Carrying a lower bound's operators from one geometry to the next: 7 electrons in 6 orbitals of the radical C[CH]N with its C1–C2–N–H8 dihedral at 60°

The radical C₂H₆N (SMILES C[CH]N, with its heavy atoms numbered from the left), turned about its C2–N bond so that the dihedral C1–C2–N–H8 is 60° (from 168°). Bond lengths in Å: C2–N 1.40; C1–H6 1.10. We keep 7 electrons in 6 localized ROHF/6-31G* orbitals of the doublet, and freeze the other 18. Filled in the mean field: 1 = σ(C2–N), 2 = σ(C1–H6), 3 = sp(N). Half filled: 4 = p(C2). Empty: 5 = σ*(C1–H6), 6 = σ*(C2–N).

Let a_p and b_p remove an up and a down electron from orbital p, and E_pq = a_p†a_q + b_p†b_q. Then H = Σ h_pq E_pq + ½ Σ (pq|rs) (E_pq E_rs − δ_qr E_ps) is defined by these rounded integrals, with h_pq = h_qp and (pq|rs) = (qp|rs) = (rs|pq). Any others are set to zero. That can drop small repulsion integrals. With that and the rounding, this H is only a model of the active space. Energies are in millihartree.
h11 = −3582, h22 = −2431, h33 = −2852, h44 = −2359, h55 = −1551, h66 = −2435, h12 = 4, h13 = −130, h14 = −16, h15 = 8, h16 = 144, h23 = 27, h24 = −79, h25 = −104, h26 = 2, h34 = −16, h35 = −3, h36 = 63, h45 = 49, h46 = 52, h56 = −9
(11|11) = 782, (11|22) = 231, (11|33) = 540, (11|44) = 453, (11|55) = 232, (11|66) = 691, (22|22) = 673, (22|33) = 193, (22|44) = 265, (22|55) = 622, (22|66) = 242, (33|33) = 664, (33|44) = 326, (33|55) = 193, (33|66) = 508, (44|44) = 538, (44|55) = 269, (44|66) = 477, (55|55) = 624, (55|66) = 244, (66|66) = 675
(13|13) = 45, (14|14) = 23, (16|16) = 164, (24|24) = 16, (25|25) = 151, (34|34) = 26, (36|36) = 28, (45|45) = 14, (46|46) = 30
(11|13) = 6, (11|14) = 8, (11|16) = −48, (11|23) = −7, (11|24) = 30, (11|25) = 21, (11|34) = 7, (11|35) = 4, (11|36) = −20, (11|45) = −35, (11|46) = −22, (22|14) = 7, (22|16) = 26, (22|23) = 8, (22|24) = −52, (22|26) = −7, (22|34) = −16, (22|35) = −4, (22|36) = −8, (22|45) = 36, (22|46) = 10, (33|13) = 34, (33|14) = 13, (33|16) = −121, (33|24) = 17, (33|25) = 14, (33|34) = 70, (33|35) = −4, (33|45) = −19, (33|46) = −19, (44|13) = 6, (44|14) = −22, (44|16) = 82, (44|23) = −8, (44|24) = 40, (44|25) = 26, (44|34) = −43, (44|35) = 8, (44|36) = −16, (44|45) = −40, (44|46) = −11, (55|14) = 5, (55|16) = 28, (55|23) = 7, (55|24) = −46, (55|26) = −6, (55|34) = −16, (55|36) = −8, (55|45) = 36, (55|46) = 9, (66|14) = 6, (66|16) = −15, (66|23) = −7, (66|24) = 33, (66|25) = 25, (66|35) = 5, (66|36) = −17, (66|45) = −38, (66|46) = −12
(13|14) = −5, (13|16) = −10, (13|34) = 9, (13|36) = −22, (13|46) = −16, (14|15) = −4, (14|16) = −13, (14|34) = 5, (14|36) = −7, (14|45) = 4, (14|46) = 21, (14|56) = −4, (15|46) = −4, (16|24) = 9, (16|25) = 7, (16|34) = −44, (16|35) = 5, (16|36) = −10, (16|45) = −10, (16|46) = 9, (24|25) = 18, (24|34) = −5, (24|45) = −11, (25|35) = 4, (25|45) = −23, (34|45) = 4, (34|46) = −4, (46|56) = −5

E₀ is the lowest energy of this finite-basis H for 7 electrons with total spin 1/2. ⟨H⟩ is linear in the moments γ_pq = ⟨E_pq⟩ and Γ(pq|rs) = ⟨E_pq E_rs⟩ − δ_qr γ_ps, the spin-free one- and two-electron reduced density matrices (RDMs). As H is real, we can take the state to be real, with γ_pq = γ_qp and Γ(pq|rs) = Γ(rs|pq) = Γ(qp|sr). Minimizing ⟨H⟩ over all values of the moments that meet a chosen set of necessary conditions is a semidefinite program, and gives a lower bound (the variational 2-RDM method, or bootstrap).

Our operators are the excitations E_pq, the triplet excitations M_pq = √6 b_p†a_q, the singlet pairs S_pq = b_q a_p + b_p a_q, the triplet pairs T_pq = √6 a_q a_p, the hole pairs S† and T†, and c_p = √2 a_p and c†. The square roots only clear fractions. Averaging a state over all directions of its spin leaves γ and Γ unchanged, so we always do so, for trial states too. Then γ and Γ determine the averages of our operators' products. Normal ordering gives
⟨E_pq†E_rs⟩ = δ_pr γ_qs + Γ(qp|rs)
⟨M_pq†M_rs⟩ = 3δ_pr γ_qs − Γ(qp|rs) − 2Γ(qs|rp)
⟨S_pq†S_rs⟩ = Γ(pr|qs) + Γ(ps|qr)
⟨T_pq†T_rs⟩ = Γ(pr|qs) − Γ(ps|qr)
For holes, add 2δ_pq w_rs + 2δ_rs w_pq − δ_ps w_rq − δ_rq w_ps to each Γ(pq|rs), where w = δ − γ.

The N-representability conditions that we impose are:
- Sum rules, two for the number of electrons and one for the total spin: Σ γ_pp = 7, Σ_r Γ(pq|rr) = 6γ_pq and Σ Γ(pq|qp) = −12.
- Box bounds: 0 ≤ γ_pp ≤ 2, 0 ≤ Γ(pp|qq) ≤ 4, and any other γ is within ±1 and Γ within ±2.
- ⟨A†A⟩ ≥ 0 for each single operator A above.
- The square O†O has ⟨O†O⟩ ≥ 0 for every real combination O of the operators in a chosen basis, so that their moment matrix ⟨A†B⟩ is positive semidefinite. It has a block for each type of operator, and the constant 1 counts as type E. Complete blocks give the P (S, T), Q (S†, T†) and G (E, M) conditions.

This H is small enough to diagonalize, so we do that first. To make a trial state, we take the main kets of the exact lowest state, and optimize and round their amplitudes. This trial state, which we don't normalize, gives an upper bound. In its kets, pq creates the singlet pair a_p†b_q† + a_q†b_p†, pp creates a_p†b_p†, and a lone p creates a_p†.
ψ = 500|11 22 33 4⟩ − 44|11 33 55 4⟩ − 37|22 33 66 4⟩ − 12|14 22 33 6⟩ − 11|16 22 44 3⟩ + 9|11 22 44 3⟩ − 9|11 33 55 2⟩ − 8|11 22 66 4⟩ + 7|11 33 44 5⟩ − 7|11 33 45 2⟩ − 5|13 22 66 4⟩ − 5|16 22 33 4⟩ + 4|11 22 34 6⟩ − 3|11 25 33 4⟩ + 3|13 22 44 6⟩ − 3|22 33 44 6⟩ + 3|22 33 66 1⟩ + 3|33 55 66 4⟩ + 2|11 26 33 4⟩ − 2|15 22 33 4⟩ + 2|16 22 33 5⟩ + 2|16 33 44 2⟩ − |16 22 35 4⟩ − |16 25 33 4⟩
Its energy is U ≈ −12211.376, and its correlation energy, counted from its first ket, is 30. The orbitals hold 1.99, 1.98, 2.00, 1.00, 0.02 and 0.01 electrons. By the gap we mean U minus the lower bound, and by a gain or loss a rise or fall of the lower bound. We also solve with complete blocks beforehand, and use that bound and E₀ to judge our progress and decide when to stop.

We start from the 99 operators that come nearest to annihilating ψ, and add 7 by a quick search that, after each solve, takes the candidate with the highest estimated gain per operator. That gives this basis:
Block E: all but the constant, E11, E22, E33, E41, E42, E43, E44, E51, E53, E54 and E62
Block M: all but M41, M42, M43, M51, M52, M53, M54, M61, M62, M63 and M64
Block S: all but S11, S12, S13, S14, S22, S23, S24, S33 and S34
Block S†: all but S46†, S56† and S66†
Block T: all but T12, T13, T14, T23, T24 and T34
Block T†: all but T45†, T46† and T56†
Block c: c5, c6
Block c†: c1†, c2†, c3†
The bound is then −12277.2.

At each step we look for single operators or small groups that would rule out the current minimizer, and shortlist them, mainly by cheap estimates that use ψ. We try each candidate by solving again, and keep the one that raises the bound most per operator. Those that we show or work through are picked afterwards: the winner, and a sample that favours large gains and violations. Choices are made before rounding, and ties or very near ties are broken arbitrarily. Gains, losses and computed bounds follow from the rounded gaps, so a very small gain or loss shows as zero. Moments, matrix entries, weights and other diagnostics are each rounded from unrounded values, so they can disagree in the last digits, or show as zero when small. Numbers are computed in floating point unless they are called proved. Proved bounds are rounded outwards, and the windows between them come from the printed numbers, as do percentages. By the minimizer we mean the optimal moments, taken near their analytic centre if they aren't unique.

In tables, O combines the new operators, and perhaps some already in the basis, so that its square has a negative average at the minimizer.

Steps 1 to 10, showing only what we keep:
step | gap | add | O | ⟨O†O⟩ | in ψ | gain
1 | 65.8 | E43 | E16 − 0.5 E43 | −0.29 | 0.21 | 21.1
2 | 44.7 | S66† | S11† + 0.2 S66† | −0.091 | 0.063 | 11.5
3 | 33.2 | S22 | S55 + 0.2 S22 | −0.10 | 0.051 | 7.6
4 | 25.56 | S46† | S13† − 0.8 S14† − 0.4 S46† | −0.13 | 0.11 | 5.19
5 | 20.37 | E54 | E16 + E24 − 0.3 E54 + 0.2 E61 | −0.069 | 0.11 | 2.96
6 | 17.41 | E42 | E45 − 0.7 E16 − 0.2 E42 | −0.037 | 0.045 | 1.68
7 | 15.73 | E33, E44 | E16 + 0.8 E44 − 0.4 E33 + 0.1 E61 | −0.056 | 0.0049 | 2.86
8 | 12.87 | M61 | M16 − 0.1 M44 − 0.1 M61 | −0.031 | 0.023 | 1.54
9 | 11.33 | E11, E22 | E66 − 0.8 E55 + 0.7 E11 − 0.7 E22 | −0.069 | 0.0045 | 4.96
10 | 6.37 | E41 | E45 + E46 + 0.2 E41 − 0.1 E42 | −0.030 | 0.044 | 1.18

The dual solution is a certificate: it writes ⟨H⟩ as the bound plus nonnegative terms, such as weighted squares. A term's slack is its value in ψ, so the slacks add up to the gap and show where the bound, or ψ, falls short. In a tight certificate, an operator's square can therefore have a large weight only if the operator nearly annihilates ψ. A certificate's split into squares isn't unique, so squares that we quote in different places can come from different splits. If a square averages to −v at the minimizer, forcing it up to zero should raise the bound by about kv²/2, where k is its stiffness. A new operator often gains more than that, since it allows other squares too. One extra solve gives the stiffness of every square: 1/k = gᵀ(∇²Φ)⁻¹g, where g is the gradient of that average with respect to the independent moments, and Φ = −μ Σ log det is the interior-point solver's barrier, summed over the blocks and scalar inequalities, at the central path's point with μ = gap/200.

Step 11. The gap is 5.19. We try 24 candidates, and show 12.
Slack in each block or other part of the certificate, leaving out any that rounds to zero: E 2.9, M 0.9, S 0.3, S† 0.8, T† 0.3.
Terms with most slack, taking at most one from each block: the square of E14 + 0.6 E45 − 0.6 E16 + 0.47 E46 + … with weight 53 has 0.9; the square of S24† − 0.73 S25† − 0.71 S22† − 0.47 S44† + … with weight 21 has 0.45.
(a) The minimizer has Γ(15|26) = −0.04 (0.00 in ψ; coefficient 0 in ⟨H⟩) and Γ(25|25) = −0.191 (−0.174 in ψ; coefficient 151 in ⟨H⟩, counting every term with this moment). For A = M25, B = M16, C = M52 and D = M61,
⟨A†A⟩ = 3γ55 − 2Γ(22|55) − Γ(25|52) = 0.056
⟨A†B⟩ = −2Γ(12|56) − Γ(16|52) = 0.0009, ⟨B†B⟩ = 3γ66 − 2Γ(11|66) − Γ(16|61) = 0.043
⟨A†C⟩ = −3Γ(25|25) = 0.572, ⟨B†C⟩ = −2Γ(15|26) − Γ(16|25) = 0.083, ⟨C†C⟩ = 3γ22 − 2Γ(22|55) − Γ(25|52) = 5.94
⟨A†D⟩ = −2Γ(15|26) − Γ(16|25) = 0.083, ⟨B†D⟩ = −3Γ(16|16) = 0.467, ⟨C†D⟩ = −2Γ(12|56) − Γ(16|52) = 0.00, ⟨D†D⟩ = 3γ11 − 2Γ(11|66) − Γ(16|61) = 5.95
So O = A + 0.8B − 0.1C − 0.1D has ⟨O†O⟩ = −0.015, against 0.013 in ψ.
Adding M52 would give the enlarged matrix the lowest eigenvalue −0.014, whose eigenvector's square has stiffness 16, which suggests a gain of less than 0.01. It gains 0.43.
(b) The minimizer has γ15 = −0.06 (−0.01 in ψ; coefficient 16 in ⟨H⟩) and γ26 = 0.06 (0.01 in ψ; coefficient 4 in ⟨H⟩). For A = T16†, B = T25† and C = T56†,
⟨A†A⟩ = 6 − 3γ11 − 3γ66 + Γ(11|66) − Γ(16|61) = 0.000
⟨A†B⟩ = Γ(12|65) − Γ(15|62) = 0.000, ⟨B†B⟩ = 6 − 3γ22 − 3γ55 + Γ(22|55) − Γ(25|52) = 0.001
⟨A†C⟩ = −3γ15 + Γ(15|66) − Γ(16|65) = 0.17, ⟨B†C⟩ = 3γ26 + Γ(25|56) − Γ(26|55) = 0.18, ⟨C†C⟩ = 6 − 3γ55 − 3γ66 + Γ(55|66) − Γ(56|65) = 5.92
So O = A + 0.9B − 0.06C has ⟨O†O⟩ = −0.018, against 0.019 in ψ.
Adding T56† would give eigenvalue −0.012 and stiffness 5200, so we expect 0.37. It gains 0.48.
Gains from other candidates: E51 → 0.41; E53 → 0.22; M53 → 0.04; M62 → 0.24; S11 → 0.11; S14 → 0.01; S24 → 0.09; S56† → 0.15; T12 → 0.35; T45† → 0.02.
We keep T56†, which puts a triplet pair into σ*(C1–H6) and σ*(C2–N).

Steps 12 and 13, showing only what we keep:
step | gap | add | O | ⟨O†O⟩ | in ψ | gain
12 | 4.71 | M52 | M25 − 0.1 M52 + 0.05 M44 | −0.0078 | 0.0066 | 0.52
13 | 4.19 | M54 | M25 + 0.8 M16 − 0.1 M52 + 0.06 M54 − 0.06 M61 | −0.0069 | 0.0076 | 0.44

With 15 operators added, the gap is 3.75. We stop here, and accept this gap against the 2.380 that complete blocks would leave. We try removing each operator in turn, and drop 35 that add little. We keep these, with a gap of 4.05:
Block E: all but the constant, E51, E53 and E62
Block M: all but M12, M21, M26, M41, M42, M43, M51, M53, M62, M63, M64 and M65
Block S: S22, S44, S45, S55, S66
Block S†: all but S12†, S15†, S25†, S26† and S56†
Block T†: T13†, T14†, T16†, T24†, T25†, T34†, T36†, T56†

The sum-of-squares certificate for the conditions that we chose, rounded to rational numbers and verified in exact arithmetic, proves E₀ ≥ −12215.43. These are some of its main squares:
weight | operator | slack
535 | E16 + 0.19 E44 − 0.16 E34 − 0.15 E11 + … | 0.25
421 | E25 − 0.2 E55 − 0.19 E22 + 0.12 E24 + … | 0.08
212 | E55 + 0.95 E22 − 0.7 E66 − 0.64 E11 + … | 0.22
124 | M25 − 0.32 M55 − 0.3 M22 + 0.11 M24 + … | 0.21
Since E16 puts an electron into the nearly full σ(C2–N), it nearly annihilates ψ, and its square averages to only 0.014 there.
The sum E22 + E55 counts the electrons in σ(C1–H6) and σ*(C1–H6) together, and that number fluctuates much less than its parts: its variance is 0.00065 in ψ, against 0.032 for E55 alone.
The sum E22 + E55 counts the electrons in σ(C1–H6) and σ*(C1–H6) together, and that number fluctuates much less than its parts: its variance is 0.00065 in ψ, against 0.032 for E22 alone.

With the trial state, we have proved −12215.43 ≤ E₀ ≤ −12211.37, a window of 4.06, or 14% of ψ's correlation energy. Our earlier diagonalization gave E₀ ≈ −12211.67, so the lower bound is off by 3.76 and the upper by 0.30.

The next geometry: 7 electrons in 6 orbitals of the radical C[CH]N with its C1–C2–N–H8 dihedral at 0°. We number each geometry's orbitals to match the last as well as we can, by their names, integrals and mean-field density, and carry each operator over by those numbers. H now has these integrals:
h11 = −3587, h22 = −2428, h33 = −2855, h44 = −2352, h55 = −1547, h66 = −2436, h12 = 5, h13 = −107, h14 = 5, h15 = 7, h16 = 136, h23 = 32, h24 = 85, h25 = −103, h26 = 2, h34 = 21, h35 = −5, h36 = 65, h45 = −55, h46 = −60, h56 = −10
(11|11) = 783, (11|22) = 231, (11|33) = 542, (11|44) = 451, (11|55) = 233, (11|66) = 691, (22|22) = 674, (22|33) = 191, (22|44) = 265, (22|55) = 622, (22|66) = 242, (33|33) = 637, (33|44) = 353, (33|55) = 191, (33|66) = 509, (44|44) = 525, (44|55) = 269, (44|66) = 477, (55|55) = 623, (55|66) = 245, (66|66) = 675
(13|13) = 49, (14|14) = 19, (16|16) = 164, (24|24) = 16, (25|25) = 151, (34|34) = 55, (36|36) = 28, (45|45) = 15, (46|46) = 30
(11|13) = 5, (11|14) = −6, (11|16) = −50, (11|23) = −8, (11|24) = −30, (11|25) = 21, (11|34) = −11, (11|35) = 5, (11|36) = −21, (11|45) = 37, (11|46) = 23, (22|13) = −11, (22|16) = 26, (22|23) = 16, (22|24) = 50, (22|25) = 4, (22|26) = −7, (22|34) = 25, (22|35) = −4, (22|36) = −9, (22|45) = −39, (22|46) = −9, (33|13) = 33, (33|14) = −12, (33|16) = −111, (33|24) = −19, (33|25) = 13, (33|34) = −95, (33|35) = −6, (33|45) = 24, (33|46) = 19, (44|13) = 11, (44|14) = 19, (44|16) = 73, (44|23) = −9, (44|24) = −39, (44|25) = 26, (44|34) = 56, (44|35) = 11, (44|36) = −15, (44|45) = 41, (44|46) = 13, (55|13) = −9, (55|16) = 28, (55|23) = 14, (55|24) = 43, (55|26) = −6, (55|34) = 26, (55|35) = −4, (55|36) = −9, (55|45) = −38, (55|46) = −8, (66|14) = −4, (66|16) = −14, (66|23) = −8, (66|24) = −34, (66|25) = 25, (66|35) = 6, (66|36) = −18, (66|45) = 40, (66|46) = 14
(13|14) = 8, (13|16) = −10, (13|34) = −11, (13|36) = −19, (13|46) = 23, (13|56) = 4, (14|15) = 4, (14|16) = 14, (14|34) = 9, (14|36) = 10, (14|46) = 17, (14|56) = 4, (15|46) = 4, (16|24) = −9, (16|25) = 7, (16|34) = 65, (16|35) = 8, (16|36) = −11, (16|45) = 10, (16|46) = −7, (23|24) = 4, (24|25) = −19, (24|34) = −7, (24|45) = −12, (25|34) = 4, (25|35) = 7, (25|45) = 23, (34|35) = 6, (34|36) = −5, (34|45) = 6, (34|46) = −4, (46|56) = 5

As before, we first diagonalize H, solve with complete blocks, and make a trial state:
ψ = 500|11 22 33 4⟩ − 44|11 33 55 4⟩ − 37|22 33 66 4⟩ − 18|11 22 44 3⟩ + 17|16 22 44 3⟩ + 9|11 33 55 2⟩ − 9|14 22 33 6⟩ − 8|11 22 66 4⟩ + 8|11 24 33 5⟩ − 8|11 33 44 5⟩ + 6|22 33 44 1⟩ − 5|13 22 66 4⟩ + 4|11 22 34 6⟩ − 4|11 22 44 6⟩ − 4|13 22 44 6⟩ − 4|16 22 33 4⟩ + 3|11 23 55 4⟩ + 3|11 25 33 4⟩ − 3|15 22 33 4⟩ + 3|22 33 44 6⟩ + 3|33 55 66 4⟩ − 2|11 22 34 5⟩ − 2|16 22 35 4⟩ − 2|16 33 44 2⟩ − 2|16 44 55 3⟩ + 2|22 33 56 1⟩ − 2|22 44 66 3⟩ − |16 25 33 4⟩
Its energy is U ≈ −12224.798, and its correlation energy, counted from its first ket, is 33. The orbitals hold 1.99, 1.98, 1.99, 1.00, 0.02 and 0.02 electrons.

With the same 86 operators, the bound is −12229.54 and the gap is 4.74. This is what removing some of them would lose, for the last H and for this one:
operator | loss before | loss now
E16 | 16.82 | 22.90
E34 | 1.17 | 2.21
E41 | 0.90 | 1.03
E56 | 0.36 | 0.53
M15 | 0.03 | 0.01
M24 | 0.20 | 0.18
M54 | 0.42 | 0.31
M56 | 0.12 | 0.19
S36† | 0.01 | 0.01

Step 1. The gap is 4.74. We try 28 candidates, and show 11.
Slack by part: E 2.12, M 1.18, S 0.27, S† 0.60, T† 0.57.
Terms with most slack: the square of E31 + 0.88 E46 + 0.68 E36 + 0.67 E14 + … with weight 44 has 0.6; the square of M66 + 0.78 M11 − 0.71 M31 + 0.57 M33 + … with weight 24 has 0.38.
(a) The minimizer has Γ(16|35) = −0.09 (−0.02 in ψ; coefficient 16 in ⟨H⟩) and Γ(16|34) = −0.087 (−0.075 in ψ; coefficient 130 in ⟨H⟩). For A = E16, B = E43, C = E61 and D = E53,
⟨A†A⟩ = γ66 + Γ(16|61) = 0.0195
⟨A†B⟩ = Γ(16|34) = −0.087, ⟨B†B⟩ = γ33 + Γ(34|43) = 0.99
⟨A†C⟩ = Γ(16|16) = −0.148, ⟨B†C⟩ = Γ(16|43) = 0.01, ⟨C†C⟩ = γ11 + Γ(16|61) = 1.99
⟨A†D⟩ = Γ(16|35) = −0.091, ⟨B†D⟩ = Γ(34|53) = 0.01, ⟨C†D⟩ = Γ(16|53) = 0.01, ⟨D†D⟩ = γ33 + Γ(35|53) = 1.98
So O = A + 0.1B + 0.07C + 0.05D has ⟨O†O⟩ = −0.0028, against 0.0047 in ψ.
Adding E53 would give eigenvalue −0.0051 and stiffness 22000, so we expect 0.29. It gains 0.73.
(b) The minimizer has Γ(14|24) = −0.012 (0.000 in ψ; coefficient 0 in ⟨H⟩), γ11 = 1.983, γ22 = 1.982, γ44 = 1.008, Γ(11|22) = 3.936, Γ(12|21) = −1.969 and Γ(44|44) = 0.016. For O = S12† + S44†,
⟨O†O⟩ = [2 − γ11 − γ22 + Γ(11|22) + Γ(12|21)] + [4 − 4γ44 + 2Γ(44|44)] + 4Γ(14|24) = 0.002 + 0.000 − 0.048 = −0.046, against 0.0015 in ψ.
Adding S12† would give eigenvalue −0.030 and stiffness 46, so we expect 0.02. It gains 0.05. The new minimizer satisfies this square mainly by moving Γ(14|24) from −0.012 to 0.000.
Gains from other candidates: M12 → 0.02; M41 → 0.19; M43 → 0.15; S11 → 0.18; S11, S33 and S56 → 0.26; S23 → 0.04; S56 → 0.02; T26† → 0.03; T46† → 0.21.
We keep E53, which moves an electron from sp(N) to σ*(C1–H6).

With 1 operator added, the gap is 4.01. We stop here, and accept this gap against the 2.320 that complete blocks would leave. We try removing each operator in turn, and drop 10 that add little. We keep these, with a gap of 4.32:
Block E: all but the constant, E12, E21, E23, E51 and E62
Block M: all but M12, M15, M21, M23, M26, M32, M35, M41, M42, M43, M51, M53, M56, M62, M63, M64 and M65
Block S: S22, S44, S55, S66
Block S†: all but S12†, S15†, S25†, S26†, S35† and S56†
Block T†: T13†, T14†, T16†, T24†, T25†, T34†, T36†, T56†

The sum-of-squares certificate for the conditions that we chose, rounded to rational numbers and verified in exact arithmetic, proves E₀ ≥ −12229.12. These are some of its main squares:
weight | operator | slack
559 | E16 + 0.16 E34 + 0.14 E44 − 0.1 E33 + … | 0.26
432 | E25 − 0.19 E55 − 0.17 E22 − 0.11 E24 + … | 0.11
207 | E55 + 0.96 E22 − 0.72 E66 − 0.67 E11 + … | 0.21
115 | M25 − 0.33 M55 − 0.32 M22 − 0.1 M24 + … | 0.25
Since E16 puts an electron into the nearly full σ(C2–N), it nearly annihilates ψ, and its square averages to only 0.017 there.

With the trial state, we have proved −12229.12 ≤ E₀ ≤ −12224.79, a window of 4.33, or 13% of ψ's correlation energy. Our earlier diagonalization gave E₀ ≈ −12225.08, so the lower bound is off by 4.04 and the upper by 0.29.

Here is a summary, with the gap that each H has if we give it the final basis, or complete blocks:
C1–C2–N–H8 in degrees | gap at first | added | dropped | kept | gap then | with the final basis | with complete blocks
60 | 65.8 | 15 | 35 | 86 | 4.05 | 4.08 | 2.380
0 | 4.74 | 1 | 10 | 77 | 4.32 | 4.32 | 2.320